A two-dimensional exciton moving across a magnetic field

An electron and a hole with mass ratio m_h/m_e = 3 have pseudomomentum K = 2 across a field B = 1, which puts their guiding centres K/B = 2 apart. In units with reduced mass and Coulomb coupling 1, their relative motion has H = ½(p + A)² + 0.09375(x − 2)² + 0.09375y² − 1/r, with A = (−0.25y, 0.25x). Enclose E, the lowest level, in the 2D continuum.

Bounds, including intermediate ones, are rounded outwards (lower ones down, upper ones up), and each ε up to which W ≥ 0 is proved is rounded down. Gaps and percentages come from the printed numbers.

Expanded, H = H₀ − 1/r with H₀ = ½p² + 0.125r² − 0.375x + 0.25L_z + 0.375. Its normal modes have Ω⁴ − 0.625Ω² + 9/256 = 0, or Ω = 0.25 and 0.75. So its spectrum starts at E₀ = 0.5.

By the diamagnetic inequality, 0.49(p + A)² − 1/r ≥ −2/0.98. The rest of H is at least 0.061, so E ≥ −1.980. Giving 0.31p² to the attraction puts its level n = 1/2 at −2/0.62. Then H₀ − 0.31p² has Ω⁴ − 0.315Ω² + 0.0010563 = 0, or Ω = 0.05822 and 0.5582; and a classical minimum of −93/208, so it's at least −0.139. Together, E ≥ −3.365. From above, the trial function e^(−λr) with n, m = 1/2, 0 has ⟨H⟩ = 0.5λ² − 2λ + 0.375 + 0.1875/λ², and λ = 2 gives E ≤ −1.578.

To prove E ≥ ε, show that H − ε has no negative eigenvalue. For a share t of the kinetic energy, write H − ε = [t(p² + λ²)/2 − 1/r] + W. The bracket is diagonal in the Sturmians, which are Coulomb functions with the common exponent λ and ⟨1/r⟩ = 1. Its entries are tλn − 1, with n = radial nodes + |m| + ½, so only the first few are negative. If W ≥ 0, then W ≥ WP(PWP)⁻¹PW for any projector P (Aronszajn), and with P on a few Sturmians that leaves a finite matrix. For one function φ, with w = ⟨s, Wφ⟩ on each Sturmian s, the determinant changes sign, so that one negative eigenvalue is lifted, if ⟨φ, Wφ⟩ + Σw²/(tλn − 1) < 0. Sturmians left out of a table have w = 0.

Take t = 0.61, λ = 2.2 and ε = −1.609. Then H₀ − 0.305p² has Ω⁴ − 0.32Ω² + 0.001225 = 0, or Ω = 0.062250 and 0.56225; and a classical minimum of −183/448, so it's at least −0.096233. That is at least ε + tλ²/2 = −0.1328, so W ≥ 0. For the single Sturmian φ with n, m = 1/2, 0, which L_z annihilates,
  Wφ = [0.429/r − 0.436 + 0.125r² − 0.375x]φ.
The table has each operator's element between s and φ at λ = 1. By scaling, w is their sum with the weights −0.436/2.2 ≈ −0.198182, 0.125/2.2³ ≈ 0.0117393 and −0.375/2.2² ≈ −0.0774793, plus 0.429 for s = φ.
s (n, m) | overlap | r² | x | w | tλn − 1 | w²/(tλn − 1)
1/2, 0 | 1/2 | 3/4 | 0 | 0.33871 | −0.329 | −0.34871
3/2, 0 | −1/2 | −9/4 | 0 | 0.072678 | 1.013 | 0.0052143
3/2, 1 | 0 | 0 | 3√2/8 | −0.041090 | 1.013 | 0.00167
3/2, −1 | 0 | 0 | 3√2/8 | −0.041090 | 1.013 | 0.00167
5/2, 0 | 0 | 9/4 | 0 | 0.026413 | 2.355 | 2.96e-4
5/2, 1 | 0 | 0 | −√6/8 | 0.023723 | 2.355 | 2.39e-4
5/2, −1 | 0 | 0 | −√6/8 | 0.023723 | 2.355 | 2.39e-4
7/2, 0 | 0 | −3/4 | 0 | −0.0088045 | 3.697 | 2.10e-5
The last column and ⟨φ, Wφ⟩ = 0.33871 add up to −6.5e-4 < 0. That lifts the bracket's only negative entry, so E ≥ −1.609.

A mixture φ = Σ c·s does better, at t = 0.54, λ = 2.5 and ε = −1.6. Then H₀ − 0.27p² has Ω⁴ − 0.355Ω² + 0.00275625 = 0, or Ω = 0.08911650 and 0.5891165; and a classical minimum of −27/112, so it's at least 0.098045. That covers ε + tλ²/2 = 0.0875. With ⟨X⟩ for ⟨s, Xφ⟩ at λ = 2.5,
  w = ⟨s, Wφ⟩ = 1.15·n·c − 1.15⟨1⟩ + 0.125⟨r²⟩ − 0.375⟨x⟩, as L_z annihilates φ.
s (n, m) | c | ⟨1⟩ | ⟨r²⟩ | ⟨x⟩ | w | tλn − 1 | w²/(tλn − 1)
1/2, 0 | 10 | 2.200 | 0.6240 | 0 | 3.298 | −0.325 | −33.47
3/2, 0 | −1 | −2.600 | −2.064 | 0 | 1.007 | 1.025 | 0.9893
3/2, 1 | 0 | 0 | 0 | 1.103 | −0.4136 | 1.025 | 0.17
3/2, −1 | 0 | 0 | 0 | 1.103 | −0.4136 | 1.025 | 0.17
5/2, 0 | 0 | 0.4000 | 2.448 | 0 | −0.1540 | 2.375 | 0.010
5/2, 1 | 0 | 0 | 0 | −0.8328 | 0.3123 | 2.375 | 0.041
5/2, −1 | 0 | 0 | 0 | −0.8328 | 0.3123 | 2.375 | 0.041
7/2, 0 | 0 | 0 | −1.200 | 0 | −0.1500 | 3.725 | 0.0060
7/2, 1 | 0 | 0 | 0 | 0.13856 | −0.05196 | 3.725 | 7.2e-4
7/2, −1 | 0 | 0 | 0 | 0.13856 | −0.05196 | 3.725 | 7.2e-4
9/2, 0 | 0 | 0 | 0.1920 | 0 | 0.02400 | 5.075 | 1.1e-4
Here Σ cw = 31.97 and the last column sums to −32.04. Their total is negative, so E ≥ −1.6.

Now P takes all Sturmians with n ≤ N. The upper bound is Rayleigh–Ritz's in the same shells, with its own λ, and both are checked in interval arithmetic.
N | functions | λ | t | lower | upper | gap/binding | seconds, given λ
1/2 | 1 | 2.1 | 0.63 | −1.602 | −1.578 | 0.011 | 0.02
3/2 | 4 | 1.8 | 0.67 | −1.59040 | −1.58942 | 4.7e-4 | 0.02
5/2 | 9 | 2.5 | 0.54 | −1.59005 | −1.58981 | 1.1e-4 | 0.02
9/2 | 25 | 2.5 | 0.54 | −1.5899268 | −1.5899248 | 9.6e-7 | 0.02
The binding energy obeys 2.0899248 ≤ E₀ − E ≤ 2.0899268, and relative gaps use its lower end. The earlier lower bounds fall short of the best upper one by 19% (diamagnetic inequality), 85% (shared kinetic energy), 0.91% (one-function projection) and 0.48% (mixture).

Perturbation theory from −2 adds 27/64 at first order, and −0.002426 (|m| = 0) and −0.01154 (|m| = 1) at second order. Its total, −1.59209, is below the best lower bound by 0.10% of the binding energy.

At N = 5/2 and λ = 2.5, a small t leaves more Sturmians with tλn < 1, and a large t makes W ≥ 0 fail sooner:
t | 1/(tλ) | W ≥ 0 is proved up to ε = | lower
0.05 | 8.00 | 0.324 | none found
0.1 | 4.00 | 0.147 | none found
0.3 | 1.33 | −0.582 | −1.59041
0.54 | 0.741 | −1.590 | −1.59005
0.64 | 0.625 | −2.246 | −2.246

The best Ritz function's moments (uncertified), with the first trial's in brackets, are ⟨1/r⟩ ≈ 4.05 (4.00), ⟨x²⟩ ≈ 0.183 (0.188), ⟨y²⟩ ≈ 0.175 (0.188), ⟨x⟩ ≈ 0.0532 (0) and ⟨L_z⟩ ≈ −9.49e-4 (0). The weights of abs(m) = 0, 1 and 2 are 0.9957, 0.0042 and 3.1e-5.

Varying m_h/m_e, which leaves E₀ the same:
m_h/m_e | binding at least | at most
1.25 | 1.9783 | 1.9784
2 | 2.0244 | 2.0245
3 | 2.0899 | 2.0900
5 | 2.1827 | 2.1828

The lowest level of H + gx is concave in g, and its slope is the mean ⟨x⟩. So the chords between lower bounds at ±g and E ≤ −1.5899248 enclose that mean.
g | lower at g | lower at −g | mean ≥ | ≤
0.1 | −1.5853631 | −1.5960359 | 0.045 | 0.062
0.01 | −1.5894028 | −1.5904664 | 0.0522 | 0.0542
0.001 | −1.5898737 | −1.5899801 | 0.0511 | 0.0553
The exciton's velocity is dE/dK = 0.1875·(2 − ⟨x⟩), so 0.36483 ≤ dE/dK ≤ 0.36522, against 0.375 without the field.